Ground-state bootstrap of a Kerr oscillator and one linear mode with one-photon driving

Bosonic modes a and b have, with no cut-off on the number of quanta,
  H = a†²a² − a†a − 0.5(a† + a) + 4b†b − 0.5(a†b + b†a).
Bound its lowest eigenvalue E₀ on both sides.

Bounds, including derived ones, are rounded outwards (lower ones down, upper ones up). Widths and growth factors come from the printed numbers, and keep two significant digits.

Means are taken in a ground state, averaged over complex conjugation, so they are real. The equations of motion are
  [a, H] = 2a†a² − a − 0.5b − 0.5
  [b, H] = −0.5a + 4b
Stationarity, ⟨[O, H]⟩ = 0, gives
  O = a: 2⟨a†a²⟩ − ⟨a⟩ − 0.5⟨b⟩ − 0.5 = 0
  O = b: −0.5⟨a⟩ + 4⟨b⟩ = 0
  O = a²: 4⟨a†a³⟩ − ⟨ab⟩ − ⟨a⟩ = 0
  O = a†b: −2⟨a†b†a²⟩ − 0.5⟨a†a⟩ + 5⟨b†a⟩ + 0.5⟨b†b⟩ + 0.5⟨b⟩ = 0
  O = ab: 2⟨a†a²b⟩ − 0.5⟨a²⟩ + 3⟨ab⟩ − 0.5⟨b²⟩ − 0.5⟨b⟩ = 0
No operator lowers the ground energy, so ⟨O†[H, O]⟩ ≥ 0:
  O = a: −2⟨a†²a²⟩ + ⟨a†a⟩ + 0.5⟨b†a⟩ + 0.5⟨a⟩ ≥ 0
  O = a†: 2⟨a†²a²⟩ + 3⟨a†a⟩ − 0.5⟨b†a⟩ − 0.5⟨a⟩ − 1 ≥ 0
  O = b: 0.5⟨b†a⟩ − 4⟨b†b⟩ ≥ 0
  O = b†: −0.5⟨b†a⟩ + 4⟨b†b⟩ + 4 ≥ 0
  O = a†a: 0.5⟨b†a⟩ + 0.5⟨a⟩ ≥ 0
  O = a†b: 2⟨a†²b†a²b⟩ + 0.5⟨a†b†a²⟩ − ⟨a†b†ab⟩ − 0.5⟨b†²ab⟩ − 0.5⟨b†ab⟩ + 0.5⟨b†a⟩ − 5⟨b†b⟩ ≥ 0

For a short certificate, H equals −1.7 + v†Gv, where the positive pivots of G's Gaussian elimination show that it is a sum of squares:
  v = (b, a†a, b†, a, a†, 1), G = [3.99429, −0.061, 0, −0.488, −0.022, 0.08; −0.061, 1, 0.061, 0.259, −0.259, −1.17; 0, 0.061, 0.00571, 0.022, −0.012, −0.08; −0.488, 0.259, 0.022, 0.238, 0, −0.46; −0.022, −0.259, −0.012, 0, 0.102, 0.219; 0.08, −1.17, −0.08, −0.46, 0.219, 1.59229], pivots ≈ 4.0, 1.0, 0.0020, 0.093, 4.6×10⁻⁴, 0.010
So E₀ ≥ −1.7.

By themselves, squares O†O with O above weight 2 add nothing, since their leading terms can't cancel. They count in the rows that impose both ⟨O†O⟩ ≥ 0 and ⟨O†[H, O]⟩ ≥ 0. The weights are 1 for a and 2 for b. The table has the least and greatest ⟨H⟩ that the constraints allow, for all O up to a weight, from exactly checked semidefinite duals. The width between them is relative to 0.489, the best upper bound's gain over the best coherent state, whose energy is about −1.105.

constraints | free moments | lower | upper | width | seconds
squares only | 16 | −1.6039 | none | — | 0.01
both, weight 2 | 14 | −1.6039 | −0.848 | 1.5 | 0.03
both, weight 3 | 33 | −1.5944658 | −1.594408 | 1.2×10⁻⁴ | 0.09
both, weight 4 | 60 | −1.594456369 | −1.594456368 | 2.0×10⁻⁹ | 0.5

A trial state with 30 oscillator states a mode gives E₀ ≤ −1.594456368. With constraints left out at weight 3, each bound's distance from the opposite end of the best interval, [−1.594456369, −1.594456368], grows by the factor in brackets:

restriction | lower | upper
O above weight 2 only annihilates | −1.6010 (×690) | −1.433 (×3300)
O above weight 2 has at most one creation operator | −1.59480 (×36) | −1.59409 (×7.6)
no O above weight 2 mixes modes | −1.5977 (×340) | −1.578 (×340)
⟨O†[H, O]⟩ ≥ 0 only to weight 2, stationarity kept | −1.5977 (×340) | −1.554 (×840)
⟨O†O⟩ only to weight 2 | −1.6001 (×600) | −1.556 (×800)

With ⟨H⟩ at most the trial state's energy, the constraints bound other means, beside uncertified values.

mean of | certified at weight 3 | an optimum with squares only
a†a | [1.15368, 1.15372] | 1.18
b†b | [0.01473, 0.01475] | 0.017
a†²a² | [0.47635, 0.47639] | 0.49
a† + a | [1.69438, 1.69444] | 1.69
a†² + a² | [0.76423, 0.76429] | 0.72
a†b + b†a | [0.25775, 0.25777] | 0.28
a†b† + ab | [0.11441, 0.11443] | 0.12
a†b†ab | [0.008634, 0.008636] | not fixed

The best coherent state, rounded to a = 0.9 and b = 0.1, gives E₀ ≤ −1.103. On the Fock states |0, 0⟩, |1, 0⟩, |1, 1⟩, |2, 0⟩, |3, 0⟩,
  H = [0, −0.5, 0, 0, 0; −0.5, −1, 0, −0.5√2, 0; 0, 0, 3, −0.5√2, 0; 0, −0.5√2, −0.5√2, 0, −0.5√3; 0, 0, 0, −0.5√3, 3],
and the vector (0.32, 1, 0.09, 0.55, 0.11) gives E₀ ≤ −1.552. The ratio ⟨a†²a²⟩/⟨a†a⟩² is in [0.3578, 0.3580], so the number distribution is narrower than Poisson's. The covariance of a†a and b†b is negative, in [−0.008384, −0.008357].